A spin glass with local fields on the Shastry–Sutherland lattice, repeating every 24 sites

The infinite Shastry–Sutherland lattice has sites (1,−2), (−2,−1), (2,1), (−1,2), repeated with periods (6,0) and (0,6), with metric R² = x² + y². Spins σ = ±1 have H = −Σ J σσ′ − Σ η σ, with bonds on the pairs at R² = 8 and those at 10. The couplings have periods (18,0) and (0,12). A cell's sites are a (1,−2), b (7,−2), c (13,−2), d (−2,−1), e (4,−1), f (10,−1), g (2,1), h (8,1), i (14,1), j (−1,2), k (5,2), l (11,2), m (1,4), n (7,4), o (13,4), p (−2,5), q (4,5), r (10,5), s (2,7), t (8,7), u (14,7), v (−1,8), w (5,8), x (11,8). Two letters name a bond, which may cross into the next cell. Unless listed, J = 1 and η = 0.

Sample 1: J = −1 on bw, nt, op, pu; η = 1 on p, s, u; η = −2 on e, f, h; η = 2 on a, c, j.
Sample 2: J = −1 on ae, bt, ci, gj, hl, jp, kq, lr, ms, nq, nr, nt, or, qs, tx; η = −1 on b, i; η = 1 on a; η = −2 on r, t, u; η = 2 on f, s.
Sample 3: J = −1 on be, bt, cx; η = −1 on f; η = 1 on p; η = −2 on n, r, t; η = 2 on e.
Sample 4: J = −1 on fl, gj, ij, jm, kn, nq, op, tw; η = −1 on e, f; η = −2 on q, u; η = 2 on s.

Bound each sample's ground-state energy per cell, E₀, over all configurations of the infinite lattice.

Per cell, E = −S + 2W, where S is the sum of the strengths |J| and |η|, and W is that sum over the broken (positive) terms. A loop with a negative product of J, or a path [a…b] with a negative product of J and its two end fields, must break one of these terms. If such loops and paths are weighted so that those through each term add to at most its strength, their total weight is at most W. Those tried here repeat no letter, paths have at most 6 terms, and loops must close in the infinite lattice.

Sample 1 has S = 75. Its shortest candidates have 3 terms ([ae], [cf], [pu], bew, btw, nrt, puv), and the best weights give W ≥ 5. Breaking ae, bw, cf, nr, pu in every cell would pay for these, but gives ijpo no break. Allowing up to 4, 5 terms (22, 89 candidates) gives 8, 10.
The certificate puts weight 1 on btw, nrt, puv, [ae], [cf], [age], [cxf], [pou], [hnqs], [hlij]. So E₀ ≥ −75 + 2·10 = −55.
Setting σ = +1 on the whole cell breaks bw, nt, op, pu, e, f, h (a single letter is a field), so W = 10 and E₀ = −55. The shortest loops and paths proved 50% of W.

Sample 2 has S = 73. Its shortest candidates have 3 terms ([bf], [bt], aeg, btw, cdi, fhl, gjm, jmp, qsw, rtx), and the best weights give W ≥ 8. Breaking ae, bw, cd, fh, jm, qs, rt, b in every cell would pay for these, but gives adjg no break. Allowing up to 4, 5 terms (41, 115 candidates) gives 13, 14.
The certificate puts weight 1 on btw, cdi, fhl, qsw, rtx, adjg, gkqm, ijpo, mpvs, [fxu], [ilr], [rou], [aebf], [bhnt]. So E₀ ≥ −73 + 2·14 = −45.
Setting σ = −1 only on q, r, t breaks ae, ci, gj, hl, jp, mq, ms, qw, rx, tw, b, i, u, so W = 14 and E₀ = −45. The shortest loops and paths proved 57% of W. A ground state can break terms with spare strength only at zero density, and here these are as, av, cf, cu, cx, dv, eg, ek, ew, hk, jm, kn, lo, nq, nr, pu, uv, s, t.

Sample 3 has S = 70. Its shortest candidates have 3 terms (bew, btw, cfx, cux), and the best weights give W ≥ 2. Breaking bw, cx in every cell would pay for these, but gives bfxt no break. Allowing up to 4, 5 terms (11, 49 candidates) gives 5, 6.
The certificate puts weight 1 on cux, bfxt, bekh, [ewt], [por], [egkn]. So E₀ ≥ −70 + 2·6 = −58.
Setting σ = −1 on the whole cell breaks be, bt, cx, e, p, so W = 6 and E₀ = −58. The shortest loops and paths proved 33% of W.

Sample 4 has S = 68. Its shortest candidates have 3 terms ([qs], btw, dij, fhl, hkn, jmp, opu), and the best weights give W ≥ 7. Breaking bt, di, fh, hk, jm, op, qs in every cell would pay for these, but gives adjg no break. Allowing up to 4, 5 terms (20, 48 candidates) gives 8, 9.
The certificate puts weight 1 on btw, dij, jmp, opu, [qs], cfli, [eas], hknrl, [fhnq]. So E₀ ≥ −68 + 2·9 = −50.
Setting σ = +1 only on j breaks dj, fl, jp, kn, nq, op, tw, s, so W = 9 and E₀ = −50. The shortest loops and paths proved 78% of W.

All this took 0.2 s, with the cell's loops and paths already listed.